The spin of two strongly repelling electrons on a ring of 9 sites

The nine sites have one orbital each, and the nine bonds are 1–2–…–9 and 1–9. The Hamiltonian is H = −t Σ hᵢⱼ + U Σ nᵢ↑nᵢ↓, where hᵢⱼ = Σσ (c†ᵢσ cⱼσ + h.c.) hops along a bond. Here t = −1, so energies are in units of |t|.

This finite Hubbard model holds two electrons, and E(S) is its lowest energy with total spin S. Which spin does the ground state have at large U, and from which U on can that be proved?

Each U that suffices for the proof is rounded up (after a tiny safety margin that can shift even round values).

The one-electron levels are −1.8794 (twice), −1 (twice), 0.3473 (twice), 1.5321 (twice) and 2. The fully polarized state fills the lowest two, for an energy of −3.7588 at any U. Let T be the hopping, P project on states with no doubly occupied site, and Q = 1 − P. At U = ∞ only PTP is left.

S | multiplets in P | in Q | lowest of T | lowest of PTP
0 | 36 | 9 | −3.7588 | −3.5321
1 | 36 | 0 | −3.7588 | −3.7588

The triplet wins at U = ∞, and since that state feels no repulsion, its energy E* ≈ −3.7588 is an upper bound at every U. For another spin, let γ be the height of PTP above E*, and κ the depth of T below E*, so that Q(H − E*)Q ≥ U − κ. With B = QTP, the Schur complement shows that this spin lies above E* once U > κ + ‖B(PTP − E*)⁻¹B†‖, and more crudely once U > κ + ‖B‖²/γ. For S = 0 the crude value is about 0.0000 + 8.00/0.2267. Keeping all of QHQ gives the exact U at which the spin passes E*. Each value is rounded up and verified (0.02 s in all), and covers every larger U.

S | κ | γ | ‖B‖² | U that suffices: crude | with the resolvent | with all of QHQ
0 | 0.0000 | 0.2267 | 8.00 | 35.3 | 3.76 | 0.01

So the ground state is a triplet for every U ≥ 0.01. The two electrons all fit in the lowest, degenerate level, so κ = 0 and reversing a spin can gain no hopping energy. Each other spin starts at or above E* and is concave in U, so it lies above E* for every U > 0. This is flat-band ferromagnetism. Uncertified values of E(S) − E*, for the spins that depend on U, are:

U | S = 0
0.5 | 0.046
1 | 0.078
2 | 0.118
5 | 0.168
10 | 0.194

Other electron numbers N < 9 go the same way, where no spin has over 2600 multiplets. Near ties at U = ∞ are left undecided. Each other spin listed has no states in Q, and so stays above E* at every U.

N | E* | other S | κ | γ
3 | −5.0299 (S = 1/2) | 3/2 | −0.2711 | 0.2711
4 | −5.759 (S = 0 or 2, within 0.01) | – | – | –
5 | −5.745 (S = 1/2 or 3/2, within 0.01) | – | – | –